Temple–Kato bounds from the top down for a Coulomb-plus-linear potential in four dimensions

(a) A particle in four dimensions has H = −∇² + V with V = r/20 − 4/r (ħ²/2m = 1). E₀ < E₁ < … are its levels with angular momentum ℓ = 1. Starting from a crude lower bound on E₂, enclose E₁ and then E₀.
(b) As in (a), with V = r/10 − 4/r.

Bounds are rounded outwards (lower ones down, upper ones up), and energy variances are rounded up. Gaps and percentages come from the rounded numbers as printed.

(a) Writing ψ = rYf(r), with Y a spherical harmonic, makes f a radial function in 6 dimensions, with ∇²f = f″ + 5f′/r and weight r⁵.

The Coulomb potential V₀ = −20/(3r) has levels eₙ = −400/(9(2n + 5)²). Since
  r(V − V₀ − 8/11) = r²/20 − 8r/11 + 8/3 = (1/20)(r − 80/11)² + 8/363 ≥ 0
min–max gives E₂ ≥ −400/729 + 8/11 = 1432/8019 > 7/40.

Write η for a state's mean energy and σ² for its variance. For χ = (r − 4)φ with φ = e^(−2r/3), Hχ = (r²/20 − 29r/45 + 22/9 − 7/(3r))φ. Averaging over the normalized φ², ⟨rⁿ⁺¹⟩/⟨rⁿ⟩ = 3(n + 6)/4, so ⟨1/r²⟩ = 4/45, ⟨1/r⟩ = 4/15, ⟨r⟩ = 9/2, ⟨r²⟩ = 189/8, ⟨r³⟩ = 567/4 and ⟨r⁴⟩ = 15309/16. Then
  ‖χ‖² = ⟨r² − 8r + 16⟩ = 189/8 − 36 + 16 = 29/8
  (χ, Hχ) = ⟨r³/20 − 38r²/45 + 226r/45 − 109/9 + 28/(3r)⟩ = 567/80 − 399/20 + 113/5 − 109/9 + 112/45 = 83/720
  ‖Hχ‖² = ⟨r⁴/400 − 29r³/450 + 1336r²/2025 − 2741r/810 + 3638/405 − 308/(27r) + 49/(9r²)⟩ = 15309/6400 − 1827/200 + 1169/75 − 2741/180 + 3638/405 − 1232/405 + 196/405 = 21053/518400
so η₁ = (83/720)/(29/8) = 83/2610 and σ₁² = (21053/518400)/(29/8) − (83/2610)² < 0.0102. As (H − E₁)(H − 7/40) ≥ 0, E₁ ≥ 83/2610 − 0.0102/(7/40 − 83/2610) > −0.0395.

Now E₁ ≥ −1/20 serves in Temple's inequality for the lowest level. For f = φ = e^(−7r/8), (H + 49/64)f = (r/20 + 3/(8r))φ. Averaging over the normalized φ², ⟨rⁿ⁺¹⟩/⟨rⁿ⟩ = 4(n + 6)/7, so ⟨1/r²⟩ = 49/320, ⟨1/r⟩ = 7/20, ⟨r⟩ = 24/7 and ⟨r²⟩ = 96/7. Then
  (f, (H + 49/64)f) = ⟨r/20 + 3/(8r)⟩ = 6/35 + 21/160 = 339/1120
  ‖(H + 49/64)f‖² = ⟨r²/400 + 3/80 + 9/(64r²)⟩ = 6/175 + 3/80 + 441/20480 = 66891/716800
so η = −49/64 + 339/1120 = −1037/2240 and σ² = 66891/716800 − (339/1120)² < 0.00171. Thus E₀ ≥ −1037/2240 − 0.00171/(−1/20 + 1037/2240) > −0.4671.

Since E₀ ≤ −1037/2240, also (H + 1037/2240)(H − E₁) ≥ 0, and χ gives Kato's E₁ ≤ 83/2610 + 0.0102/(83/2610 + 1037/2240) < 0.0525.

So −0.4671 ≤ E₀ ≤ −0.4629, a gap of 0.53% of the kinetic energy (0.796). Numerically (uncertified) E₀ ≈ −0.46467. On the same scale the lower bound misses it by 0.31%, and the upper by 0.22%. The interval −0.0395 ≤ E₁ ≤ 0.0525, around the numerical 0.01955, is 19% of the numerical spacing.

(b) The Coulomb potential V₀ = −15/(2r) has levels eₙ = −225/(4(2n + 5)²). Since
  r(V − V₀ − 7/6) = r²/10 − 7r/6 + 7/2 = (7/72)(r − 6)² + r²/360 ≥ 0
min–max gives E₂ ≥ −25/36 + 7/6 = 17/36 > 7/15.

For χ = (r − 10/3)φ with φ = e^(−3r/4), Hχ = (r²/10 − 43r/48 + 25/8 − 25/(6r))φ. Averaging over the normalized φ², ⟨rⁿ⁺¹⟩/⟨rⁿ⟩ = 2(n + 6)/3, so ⟨1/r²⟩ = 9/80, ⟨1/r⟩ = 3/10, ⟨r⟩ = 4, ⟨r²⟩ = 56/3, ⟨r³⟩ = 896/9 and ⟨r⁴⟩ = 1792/3. Then
  ‖χ‖² = ⟨r² − 20r/3 + 100/9⟩ = 56/3 − 80/3 + 100/9 = 28/9
  (χ, Hχ) = ⟨r³/10 − 59r²/48 + 55r/9 − 175/12 + 125/(9r)⟩ = 448/45 − 413/18 + 220/9 − 175/12 + 25/6 = 187/180
  ‖Hχ‖² = ⟨r⁴/100 − 43r³/240 + 3289r²/2304 − 1235r/192 + 9925/576 − 625/(24r) + 625/(36r²)⟩ = 448/75 − 2408/135 + 23023/864 − 1235/48 + 9925/576 − 125/16 + 125/64 = 4597/10800
so η₁ = (187/180)/(28/9) = 187/560 and σ₁² = (4597/10800)/(28/9) − (187/560)² < 0.0254. As (H − E₁)(H − 7/15) ≥ 0, E₁ ≥ 187/560 − 0.0254/(7/15 − 187/560) > 0.1425.

Now E₁ ≥ 1/8 serves in Temple's inequality for the lowest level. For f = φ = e^(−9r/10), (H + 81/100)f = (r/10 + 1/(2r))φ. Averaging over the normalized φ², ⟨rⁿ⁺¹⟩/⟨rⁿ⟩ = 5(n + 6)/9, so ⟨1/r²⟩ = 81/500, ⟨1/r⟩ = 9/25, ⟨r⟩ = 10/3 and ⟨r²⟩ = 350/27. Then
  (f, (H + 81/100)f) = ⟨r/10 + 1/(2r)⟩ = 1/3 + 9/50 = 77/150
  ‖(H + 81/100)f‖² = ⟨r²/100 + 1/10 + 1/(4r²)⟩ = 7/54 + 1/10 + 81/2000 = 14587/54000
so η = −81/100 + 77/150 = −89/300 and σ² = 14587/54000 − (77/150)² < 0.00662. Thus E₀ ≥ −89/300 − 0.00662/(1/8 + 89/300) > −0.3124.

Since E₀ ≤ −89/300, also (H + 89/300)(H − E₁) ≥ 0, and χ gives Kato's E₁ ≤ 187/560 + 0.0254/(187/560 + 89/300) < 0.3743.

So −0.3124 ≤ E₀ ≤ −0.2966, a gap of 1.7% of the kinetic energy (0.919). Numerically (uncertified) E₀ ≈ −0.30552. On the same scale the lower bound misses it by 0.75%, and the upper by 0.97%. The interval 0.1425 ≤ E₁ ≤ 0.3743, around the numerical 0.30520, is 38% of the numerical spacing.